Nine spin-½ electrons on Haldane's sphere at 2l = 8 with V₀ repulsion, total spin 1/2

N = 9 spin-½ electrons share the 9 orbitals of one Landau level on a sphere, a finite shell with l = 4. That is the value 2l = N − 1 of the ferromagnetic ν = 1 state. With n_m the number of pairs of angular momentum 2l − m (spin triplets for odd m, singlets otherwise), and Haldane's pseudopotentials V_m as coefficients,
H = n₀.
Bound the lowest energy E with total spin S = 1/2.

After allowing for any numerical error, bounds are rounded outwards (lower ones down, upper ones up), and the certificate's constant down. Gaps come from the printed numbers, and the shares of the excess are rounded to sum to 100%.

The 9 numbers n_m ≥ 0 sum to 36, of which S(S + 1)/2 + 3N(N − 2)/8 = 24 are triplets. Spread evenly over the pair states they give 4.53, the mean energy of all 8,820 states with S = S_z = 1/2. The best S = 1/2 vector in 1,070 occupation states (0.2 s) gives E ≤ 1.23. Gaps to the upper bound are given as shares of the 3.30 gained below that mean.

Minimizing ⟨H⟩ over mean n_m, under conditions that every state obeys, bounds E from below. The rank-k density multipole has the square G_k = 9 + 2 Σ R_k(m) n_m ≥ 0, where the 6j symbol in R_k(m) = 9(−1)^m{4 4 8−m; 4 4 k} makes it a polynomial in x = (8 − m)(9 − m)/40 − 1: R₁ = x, R₂ = (120 x² + 3 x − 40)/77. The spin density gives G′_k = 27 + 2 (Σ_triplet − 3 Σ_singlet) R_k n_m ≥ 0.
The G_k with k ≤ 5 leave the bound at the trivial 0.
With G₁, …, G₆ alone, the minimum 0.01 has n₀ ≈ 0.0124, n₁ ≈ 14.85, n₂ = 7/9, n₃ ≈ 8.58, n₄ = 63/13, n₅ = 56/99, n₆ = 553/99 and n₈ = 7/9, where R₆ ≈ 0.006, −0.053, 0.210, −0.421, 0.360, 0.155, −0.514, 1.000 and G₁ = G₂ = G₃ = G₄ = G₅ = G₆ = 0.
Each row gives the bound, and the multipole that its minimum violates most (relative to its constant term), both from unrounded n_m.
conditions | E ≥ | gap | worst multipole | time
G_k, k ≤ 5 | 0.00 | 37% | G′₂ = −7.7 | <1 ms
G_k, k ≤ 6 | 0.01 | 37% | G′₂ = −4.9 | 1 ms
all G_k, G′_k | 0.01 | 37% | all ≥ 0 | 3 ms

A rounded certificate for the full linear program subtracts
0.2519 G₁ + 0.2675 G₂ + 0.1868 G₃ + 0.0919 G₄ + 0.0313 G₅ + 0.0064 G₆ + 0.0004 G′₂ − 0.0018 (triplets − 24)
from H, leaving the constant −7.5762 and pair energies ≥ 0.2107. So E ≥ 36·0.2107 − 7.5762 ≥ 0.00. The best trial state's excess of 1.23 over that sits, by unrounded values, in G₃ (27%), G₄ (21%), G₁ (21%), G₂ (17%) and G₅ (10%), with the other 4% in smaller terms. The unrounded certificate, which isn't printed, proves the stronger 0.01.

For cubic O, O†O + OO† has no three-body part, so it constrains the n_m too. Its positivity for O = a†a†a† (T1: 18 blocks up to 3×3, 30 ms) gives 0.69 (gap 16%). Adding O = a†a†a (T2: 24 blocks up to 9×9, 80 ms) gives 0.82 (gap 12%). In all, 0.82 ≤ E ≤ 1.23, with the lower bound from the run with T2, whose own certificate isn't printed.

The mean n_m at each optimum, and the structure factor from all the unrounded n_m (uncertified):
m | x | spread evenly | linear program | + T1, T2 | best trial
0 | 0.80 | 4.53 | 0.01 | 0.82 | 1.22
1 | 0.40 | 10.00 | 14.83 | 12.82 | 12.33
2 | 0.05 | 3.47 | 0.89 | 3.14 | 3.70
3 | −0.25 | 7.33 | 8.28 | 7.19 | 6.96
4 | −0.50 | 2.40 | 5.32 | 3.89 | 3.87
5 | −0.70 | 4.67 | 0.25 | 3.14 | 3.48
6 | −0.85 | 1.33 | 5.36 | 3.38 | 2.63
7 | −0.95 | 2.00 | 0.64 | 0.84 | 1.23
8 | −1.00 | 0.27 | 0.42 | 0.77 | 0.57
G_k/9 for k = 1, …, 8, linear program: 0, 0, 0, 0, 0, 0, 1.35, 1.63.
+ T1, T2: 0.01, 0.10, 0.11, 0.24, 0.39, 0.52, 0.80, 1.27.
Best trial: 0.11, 0.08, 0.19, 0.31, 0.45, 0.62, 0.81, 1.05.

The same conditions, spin by spin:
S | E ≥ | E ≤
1/2 | 0.82 | 1.23
3/2 | 0.71 | 0.99
5/2 | 0.54 | 0.71
7/2 | 0.30 | 0.38
9/2 | 0.00 | 0.01
So the ground state has S = 9/2.